Bounds on the spin states of a dimer of e_g ions with four electrons

The cluster has four orbitals and four electrons, with model parameters in eV:
- ions A and B: orbitals z² and x²−y² at ε = 0, with z² raised by 0.3; U = 1.5, J = 0.3
Each atom has Σ εᵢnᵢ + U Σ nᵢ↑nᵢ↓, plus Kanamori's (U − 5J/2)nᵢnⱼ − 2J Sᵢ·Sⱼ + J(c†ᵢ↑c†ᵢ↓cⱼ↓cⱼ↑ + h.c.) for each pair of its orbitals. The hopping −t Σσ (c†ᵢσ cⱼσ + h.c.) has t = 0.6 for A(z²)–B(z²); t = 0.15 for A(x²−y²)–B(x²−y²).

E(S) is this finite model's lowest energy with total spin S, measured from 1.8 eV, the rounded minimum without hopping. Which spin is lowest, and how much of the Hilbert space does a proof need?

Bounds are rounded outwards (lower ones down, upper ones up, after a tiny safety margin that can shift even round values). Differences and percentages come from the printed numbers.

Write n(s) for an atom with n electrons and spin s. The atomic multiplets used below are
- A and B: 0(0) at 0; 1(1/2) at 0 and 0.3; 2(1) at 0.9; 2(0) at 1.376, 1.5 and 2.224; 3(1/2) at 3.3 and 3.6; 4(0) at 6.6

Sort the states of spin S into classes by the multiplet on each atom, merging classes that differ by a symmetry of the bond pattern. If a state's parts have lengths xₖ, then ⟨H⟩ ≥ Σ fₖxₖ² − 2Σ τₖₗxₖxₗ, where fₖ is class k's atomic energy and τₖₗ, for l < k, is the norm of the hopping between two classes. So this comparison matrix's lowest eigenvalue bounds E(S) from below. H also conserves the parity of the electron count in each of {A(z²), B(z²)} and {A(x²−y²), B(x²−y²)}, so each parity sector can have its own matrix, and E(S) is at least the least of their bounds. Numerically a lowest state lies in (even, even) for S = 0, 1 and 2. There the matrix has eight classes for S = 0, four classes for S = 1 and one class for S = 2.

class | A B | f | τ to earlier rows, S = 0 | τ to earlier rows, S = 1 | τ to earlier rows, S = 2 | x² at the bound, S = 0 | true weight
1 | 2(1) 2(1) | 0 | – | – | – | 0.735 | 0.749
2 | 2(1) 2(0) | 0.6 | no such state | – | no such state | – | –
3 | 2(0) 2(0) | 0.952 | – | no such state | no such state | 0.006 | 0.005
4 | 2(0) 2(0) | 1.2 | – | no such state | no such state | 0.026 | 0.026
5 | 2(0) 2(0) | 1.8 | – | no such state | no such state | 0.010 | 0.004
6 | 3(1/2) 1(1/2) | 3.3 + 0.3 − 1.8 = 1.8 | 0.260 to 1, 0.424 to 3, 0.150 to 4, 0.849 to 5 | 0.212 to 1, 0.212 to 2 | no such state | 0.031 | 0.025
7 | 3(1/2) 1(1/2) | 3.6 − 1.8 = 1.8 | 1.04 to 1, 0.106 to 3, 0.600 to 4, 0.212 to 5 | 0.849 to 1, 0.849 to 2 | no such state | 0.188 | 0.188
8 | 2(0) 2(0) | 2.648 | 0.424 to 6, 0.106 to 7 | no such state | no such state | 0.002 | 0.001
9 | 4(0) 0(0) | 4.8 | 0.849 to 6, 0.212 to 7 | no such state | no such state | 0.002 | 0.002

With their entries unrounded, the matrices' lowest eigenvalues are at least −0.5790, −0.4845 and −0.0001. Next, keep all states below a cut in f. Alone they give an upper bound. Keeping their coupling to the rest, whose own block is replaced by floors from its comparison matrix, gives a lower bound. For S = 0 the cuts keep 2 and 18 of 20 states. The last row is a verified diagonalization, and the others took 0.07 s in all.

method | E(0) | E(1) | E(2)
classes by charge alone | ≥ −0.818 | ≥ −0.666 | ≥ −0.001
classes by multiplet | ≥ −0.579 | ≥ −0.485 | ≥ −0.001
classes by multiplet and parity | ≥ −0.579 | ≥ −0.485 | ≥ −0.001
cut at 1 eV | [−0.579, 0.001] | [−0.462, 0.001] | [−0.001, 0.001]
cut at 3 eV | [−0.568, −0.558] | [−0.462, −0.461] | [−0.001, 0.001]
all states | [−0.5676, −0.5675] | [−0.4615, −0.4614] | [−0.0001, 0.0001]

For S = 0 the multiplet bound in the sector shown misses the last row's upper end by 0.0115 eV, or 2.0% of |E(0)|, which measures the gain from hopping. Making the true state's couplings between classes all negative changes nothing, so the slack comes from its parts not attaining the norms and floors. The ground state is a singlet, and the triplet is 106.0 to 106.2 meV higher. Given its upper bound, the rows down to classes by multiplet already exclude the other spins shown. Successive intervals from S = 0 are in the ratio 1 : 4.35, where a Heisenberg coupling gives 1 : 2 and pure double exchange gives equal ones.

With every hopping scaled, the bound by multiplet and parity and a numerical eigenvector give these brackets.

factor | E(0) | E(1) | E(2) | width/|E(0)|
0.25 | [−0.03966, −0.03959] | [−0.02731, −0.02705] | [−0.00001, 0.00001] | 0.18%
0.5 | [−0.15606, −0.15508] | [−0.1160, −0.1126] | [−0.00001, 0.00001] | 0.63%
1.5 | [−1.164, −1.126] | [−1.000, −0.953] | [−0.00001, 0.00001] | 3.4%
2 | [−1.832, −1.756] | [−1.567, −1.499] | [−0.00001, 0.00001] | 4.3%